Two electrons in a triple well, in one dimension

Two electrons (ħ = m = 1) move in the continuum on the whole line, in the potential v(x) = −3 exp(−(x + 3)²) − 2 exp(−x²) − 2.5 exp(−(x − 3)²). They have the softened Coulomb repulsion w(r) = 2/√(r² + 0.25). E is the lowest singlet, and E′ the lowest triplet.

Bounds, including those on v and orbital energies, are rounded outwards (lower ones down, upper ones up). Gaps come from the printed numbers.

Cutting the line at ±8 with Neumann conditions can only lower E, and v ≥ −0.001 outside. With one or two electrons out there, their repulsion dropped and the rest bounded as below, the energy is at least −1.973 − 0.001 = −1.974 or −2 × 0.001 = −0.002. So a lower bound for |x| < 8 holds on the whole line, up to −1.974.

Inside the cuts, orbitals 1 to 5 have energies of at least −1.973, −1.586, −1.207, −0.423, −0.199. Dropping w gives E ≥ −2 × 1.973 = −3.946.

A preliminary trial state gives E ≤ −3.21. Bazley's inequality w ≥ P[P(w + c)⁻¹P]⁻¹P − c holds for any projection P and shift c > 0. If P keeps the orbital products with energy under the cutoff −3.21 + c, all others stay at or above −3.21, and a finite matrix gives the bound. For the orbitals (1,1) alone, ⟨w⟩ ≈ 2.716 would become 1/0.3743 − 0.3 ≈ 2.372 at c = 0.3. The cutoff −2.91 keeps (1,1), (1,2), (1,3) and (2,2), where 1/(w + 0.3) ≈ [[0.374, −0.013, 0.056, −0.0002], [−0.013, 1.557, 0.083, 0.012], [0.056, 0.083, 1.015, 0.0004], [−0.0002, 0.012, 0.0004, 0.408]]. From unrounded entries and orbital energies, H becomes [[−1.549, 0.030, −0.151, 0.001], [0.030, −3.212, −0.054, −0.019], [−0.151, −0.054, −2.481, 0.001], [0.001, −0.019, 0.001, −1.017]], which gives −3.217. The final trial state's main configurations in the first eight orbitals have these uncertified weights.
orbitals | energy | in that matrix's lowest state | in the final trial state
(1,2) | −1.973 − 1.586 = −3.559 | 0.9947 | 0.9935
(1,3) | −1.973 − 1.207 = −3.180 | 0.0051 | 0.0049
(2,3) | −1.586 − 1.207 = −2.793 | left out | 0.0005
(1,5) | −1.973 − 0.199 = −2.172 | left out | 0.0004
(2,4) | −1.586 − 0.423 = −2.009 | left out | 0.0003
all others | – | 0.0002 | 0.0004

Rayleigh–Ritz with walls at ±8 gives upper bounds, and gaps are relative to w's effect, 0.731.
c | cutoff | Neumann states | lower | upper | gap | time
0.3 | −2.91 | 4 | −3.2165 | −3.2128 | 0.51% | 20 ms
1.5 | −1.71 | 12 | −3.21473 | −3.21460 | 0.018% | 20 ms
3 | −0.21 | 35 | −3.2146976 | −3.2146917 | 0.00081% | 30 ms
So −3.2146976 ≤ E ≤ −3.2146917. Removing one electron leaves one electron in [−1.97244, −1.97243], costing 1.2422517 to 1.2422676.

The same method encloses the other state.
state | bound without w (inside the cuts) | main orbitals and weight | lower | upper | minus E
lowest triplet | −3.559 | (1,2), 99% | −3.2146937 | −3.2146918 | [−0.0000020, 0.0000058]

Other repulsions give:
w | E | E′ − E (≥ 0 by Lieb–Mattis)
0.2/√(r² + 0.25) | [−3.67627, −3.67626] | [0.15333, 0.15335]
0.5/√(r² + 0.25) | [−3.47120, −3.47119] | [0.00012, 0.00015]
1/√(r² + 0.25) | [−3.38518, −3.38516] | [0.00001, 0.00004]
3/√(r² + 0.25) | [−3.04557, −3.04556] | [0, 0.00002]